Weighted cluster bounds for the extended Hubbard model on the checkerboard lattice at n = 1

Spin-½ electrons move on an infinite two-dimensional lattice with sites A and B in each cell. Each cell's bonds, with the far end's cell offset in brackets, are of two types:
  α (sides): A–B, A–B(1,0), B–A(0,1), A–B(1,−1), with t = 1, V = 1
  β (diagonals): A–A(1,0), B–B(0,1), with t = 0.25, V = 0.25
Each site has six bonds.

  H = Σ_bonds [−t T_ij + V q_i q_j] + Σ_sites (U/2) q_i²,

with T_ij = Σ_σ (c†_iσ c_jσ + h.c.) and q_i = n_i − 1. Here U = 8. There is n = 1 electron per site, and e is the ground-state energy per site. How well do clusters of 2 to 8 sites bound e from below?

Bounds are rounded outwards (lower ones down, upper ones up), and levels are rounded down unless marked “about”. Unless stated otherwise, gaps and percentages come from the printed numbers.

Single bonds. Sharing each site's terms equally among its bonds writes H as a sum of two-site operators h.
  α, 4 per cell: h = −T_12 + q_1 q_2 + (2/3)(q_1² + q_2²). Its covalent and even ionic singlets form [[0, −2], [−2, 1/3]]. With N = 0 to 4 electrons the lowest levels are 7/3, −1/3, 1/6 − (1/6)√145 ≥ −1.8403, −1/3 and 7/3.
  β, 2 per cell: h = −0.25 T_12 + 0.25 q_1 q_2 + (2/3)(q_1² + q_2²). Its covalent and even ionic singlets form [[0, −0.5], [−0.5, 13/12]]. The levels are 19/12, 5/12, 13/24 − (1/24)√313 ≥ −0.1955, 5/12 and 19/12.
The minima add, so e ≥ [4 × (−1.8403) + 2 × (−0.1955)]/2 = −3.8761.

Upper bounds come from trial states. Uncorrelated sites, filled at random so as to minimize just the on-site terms, have energy 0. A Hartree–Fock state (local spins up to 0.43, hardly any net spin) gives e ≤ −0.5189. Separate strips holding 7/9 of the bonds, in matrix-product states of bond dimension 120, give e ≤ −0.5039. A gap is the distance from a lower bound to −0.5189, relative to the energy 0.5189 gained over the uncorrelated sites.

Anderson's clusters. Averaging a ground state over the lattice's symmetries keeps its energy and gives equivalent terms equal means. All sites are equivalent. So if a cluster operator h has the same total coefficient, for each type of term, as one cell of H − μ Σ q_i, then 2e = ⟨h⟩, which is at least the lowest level λ of h over all sectors of particle number and Sᶻ. Each bound has its own best μ, and a cluster's means refer to a mixture of the lowest states of h with the right density. The table gives the lower bound on e when each total is shared equally, and when the shares are optimized. Sites are named by position, so B10 is site B of cell (1,0).
row | sites | shape | bonds | largest sector | equal weights | optimized | gap | seconds
(a) | A01 B10 A11 | triangle | 2α 1β | 9 | −1.9262 | −1.7295 | 233% | <0.1
(b) | A01 B10 A11 B11 | complete graph | 4α 2β | 36 | −1.2007 | −1.2007 | 131% | <0.1
(c) | A01 B01 B10 A11 B11 | four triangles, one dangling site | 5α 2β | 100 | −1.2240 | −1.0153 | 96% | 0.2
(d) | A01 B01 A02 B10 A11 B11 | four triangles, 4-ring | 7α 2β | 400 | −1.0770 | −0.9605 | 85% | 0.3
(e) | A01 A02 B10 A11 B11 A12 | five triangles | 6α 3β | 400 | −1.1708 | −0.8645 | 67% | 0.5
(f) | A01 A02 B10 A11 B11 A12 B12 | eight triangles | 8α 4β | 1225 | −1.0390 | −0.8264 | 59% | 0.9
(g) | A01 B01 A02 B10 A11 B11 A12 B12 | eight triangles, 4-ring | 10α 4β | 4900 | −0.9856 | −0.7993 | 54% | 8
With equal weights (c) loses to some smaller cluster. Optimized, (d) with 6 sites beats every equal-weight row.

Number the sites as listed, from 1. Row (a) has bonds α 12 23, β 13. Its optimized weights, at μ = 0.5, round to
  h = −4(T_12 + T_23)/2 − 0.5 T_13 + 1.04(q_1² + q_3²)/2 + 6.96 q_2² + 4(q_1 q_2 + q_2 q_3)/2 + 0.5 q_1 q_3 − 0.33(q_1 + q_3)/2 − 0.67 q_2.
With 0, 1, 2, … electrons the lowest levels are about 13.50, 0.97, −3.460, −3.459, −2.79, 0.31, 11.50. The proved minimum gives e ≥ −3.4601/2 ≥ −1.7301. A separate certificate, not shown, has less rounded coefficients, and its own minimum over all particle numbers gives −1.7295.

Row (d) has bonds α 12 14 16 23 36 45 56, β 15 46. Its optimized weights, at μ = 0, round to
  h = −1.09(T_12 + T_36)/2 − 1.08(T_14 + T_56)/2 − 1.18 T_16 − 0.33 T_23 − 0.32 T_45 − 0.5(T_15 + T_46)/2 + 6.26(q_1² + q_6²)/2 + 0.66(q_2² + q_3²)/2 + 1.08(q_4² + q_5²)/2 + 1.53(q_1 q_2 + q_3 q_6)/2 + 1.96(q_1 q_4 + q_5 q_6)/2 + 1.06 q_1 q_6 − 0.51 q_2 q_3 − 0.04 q_4 q_5 + 0.5(q_1 q_5 + q_4 q_6)/2 − 0.13(q_1 + q_6)/2 + 0.29(q_2 + q_3)/2 − 0.16(q_4 + q_5)/2.
The levels are about 12.50, 4.91, −0.27, −1.09, −1.70, −1.70, −1.921, −1.55, −1.22, −0.58, 0.19, 5.14, 12.50. The proved minimum gives e ≥ −1.9209/2 ≥ −0.9605.

Row (e) has bonds α 13 15 25 34 45 56, β 14 26 35. Its optimized weights, at μ = 0.37, round to
  h = −0.59(T_13 + T_34)/2 − 2.09(T_15 + T_45)/2 − 1.32(T_25 + T_56)/2 − 0.24 T_14 − 0.07 T_26 − 0.19 T_35 + 1.13(q_1² + q_4²)/2 + 0.31(q_2² + q_6²)/2 + 0.49 q_3² + 6.07 q_5² − 0.02(q_1 q_3 + q_3 q_4)/2 + 1.35(q_1 q_5 + q_4 q_5)/2 + 2.67(q_2 q_5 + q_5 q_6)/2 − 0.87 q_1 q_4 − 0.12 q_2 q_6 + 1.49 q_3 q_5 − 0.24(q_1 + q_4)/2 − 0.05(q_2 + q_6)/2 − 0.22 q_3 − 0.23 q_5.
The levels are about 13.24, 1.15, −1.32, −1.62, −1.731, −1.732, −1.729, −1.67, −1.719, −1.683, −1.715, 0.14, 11.76. The proved minimum gives e ≥ −1.7325/2 ≥ −0.8663. A separate certificate with less rounded coefficients gives −0.8645.

Row (f) has bonds α 13 15 25 27 34 45 56 67, β 14 26 35 57. In its certificate, at μ = 0.24, h is the sum over rows of the coefficient times the average of the operators.
operators | equal share | mean at equal shares (uncertified) | optimized coefficient, rounded
T_ij on α bonds, total −4:
  T_13, T_27, T_34, T_67 | 1/2 | 0.90 | −0.7
  T_15, T_25, T_45, T_56 | 1/2 | 0.69 | −3.3
T_ij on β bonds, total −0.5:
  T_14, T_26 | 1/2 | 0.01 | −0.31
  T_35, T_57 | 1/2 | 0.02 | −0.19
q_i², total 8:
  q_1², q_2², q_4², q_6² | 4/7 | 0.16 | 1.9
  q_3², q_7² | 2/7 | 0.18 | 0.22
  q_5² | 1/7 | 0.24 | 5.88
q_i q_j on α bonds, total 4:
  q_1 q_3, q_2 q_7, q_3 q_4, q_6 q_7 | 1/2 | −0.08 | 0.03
  q_1 q_5, q_2 q_5, q_4 q_5, q_5 q_6 | 1/2 | −0.06 | 3.97
q_i q_j on β bonds, total 0.5:
  q_1 q_4, q_2 q_6 | 1/2 | −0.01 | −1.25
  q_3 q_5, q_5 q_7 | 1/2 | −0.01 | 1.75
q_i, total −0.48:
  q_1, q_2, q_4, q_6 | 4/7 | 0.005 | −0.09
  q_3, q_7 | 2/7 | −0.01 | −0.23
  q_5 | 1/7 | −0.001 | −0.16
The levels are about 12.98, 0.97, −1.41, −1.50, −1.649, −1.648, −1.61, −1.653, −1.653, −1.615, −1.46, −1.48, −1.665, 0.33, 12.02. The proved minimum gives e ≥ −1.6648/2 = −0.8324. A separate certificate with less rounded coefficients gives −0.8264. Equal weights let ⟨T_13⟩ exceed ⟨T_15⟩ by 0.21, and the optimum brings both to about 0.72.

Reweighting (f) gains 0.2126, or 41% of its gap at equal weights. By the unrounded bounds of separate runs, reweighting only q_i² gives 22% of that gain, only T_ij gives 8%, only q_i q_j gives 5% and only q_i gives under 1%. Reweighting all but q_i² gives 10%, all but T_ij gives 59%, all but q_i q_j gives 81% and all but q_i gives 99%.

The gap 0.3075 of (f) splits among the terms of H by the difference of their uncertified means:
term | coefficient per site | mean in the bound | in the best trial state | part of the gap
T_ij on α bonds | −2 | 0.7214 | 0.4746 | 0.494
T_ij on β bonds | −0.25 | 0.0358 | 0.0088 | 0.007
q_i² | 4 | 0.1814 | 0.1223 | −0.236
q_i q_j on α bonds | 2 | −0.0493 | −0.0282 | 0.042
q_i q_j on β bonds | 0.25 | −0.0064 | −0.0016 | 0.001

Result: −0.7993 ≤ e ≤ −0.5189, a gap of 54%. The lower bound comes from row (g), by a separate certificate that is not shown.